Barta's bound for the XXZ model on a sawtooth ring of 6 triangles

For 12 spins 1/2, H = Σ (−SᵢˣSⱼˣ − SᵢʸSⱼʸ + 0.5 SᵢᶻSⱼᶻ) over 18 bonds: the path 1–2–…–12, 1–3, 1–11, 1–12, 3–5, 5–7, 7–9, 9–11. Bound the lowest energy E with total Sᶻ = 0, and the step from E to the lowest energy with Sᶻ = 1.

Bounds are rounded outwards (lower ones down, upper ones up) unless marked “about”, and the stars' minima are rounded down. Errors and the step's range come from the printed bounds.

Every exchange element is −1/2, though the graph has odd loops, so E ≥ min Hψ/ψ for any ψ > 0 on the 924 configurations with 6 spins down. If a counts antiparallel bonds, ψ = 1 has Hψ/ψ = 2.25 − 0.75a. As a is at most 12 and averages 18×2×6×6/(12×11) = 108/11, −6.75 ≤ E ≤ −5.113.

Take ψ = tᵃ with t = 1. Exchanging an antiparallel bond's spins adds −½t^(the change in a) to the diagonal energy. The worst configuration at each a:
a | configurations | down spins of the worst | Hψ/ψ
12 | 282 | {1,2,4,5,6,9} | −0.75 − ½(4 + 6t⁻² + 2t⁻⁴) ≥ −6.750
10 | 360 | {1,2,4,5,6,8} | −0.25 − ½(2t² + 3 + 4t⁻² + t⁻⁴) ≥ −5.250
8 | 210 | {1,2,3,4,6,7} | 0.25 − ½(t⁴ + 2t² + 2 + 2t⁻² + t⁻⁴) ≥ −3.750
6 | 60 | {1…5,7} | 0.75 − ½(t⁴ + 3t² + 1 + t⁻²) ≥ −2.250
4 | 12 | {1…6} | 1.25 − ½(2t⁴ + 2t²) ≥ −0.750
So E ≥ −6.750. No other t does better.

For comparison, a star of d bonds with Sᶻ = m has its lowest level at −Δ/4 − ½√((d+1)²/4 + (Δ² − 1)m²) if |m| ≤ (d − 1)/2, where Δ = 0.5 is the zz coupling. Its polarized states, at Δd/4, lie higher. H is half the sum of the stars of 2 and 4 bonds around every site, with the minima −0.125 − ½√(1.5² − 0.75×0.5²) and −0.125 − ½√(2.5² − 0.75×0.5²), so E ≥ ½(−6×0.844 − 6×1.357) = −6.603.

The eigenvector certifies −5.85453 ≤ E ≤ −5.85452. Barta's and Rayleigh's bounds, each optimized, with parameters counted after symmetry and errors relative to that upper end:
  tᵃ (1 parameter): −6.750 (15%) and −5.777 (1.3%)
  a factor per bond (2 parameters): −6.158 (5.2%) and −5.808 (0.79%)
  + pairs at distance 2 (5 parameters): −5.975 (2.1%) and −5.8511 (0.058%)
  + all pairs (7 parameters): −5.926 (1.2%) and −5.8533 (0.021%)
Rayleigh's best t is about 1.341, and at its unrounded value Barta's bound is about −6.9.

With 5 spins down, such functions give [−5.765, −5.6763]. So by them alone the step lies between −5.765 + 5.8533 = 0.0883 and −5.6763 + 5.926 = 0.2497. That sector's eigenvector certifies [−5.67765, −5.67764], and the two eigenvectors narrow the difference to [0.17687, 0.17689].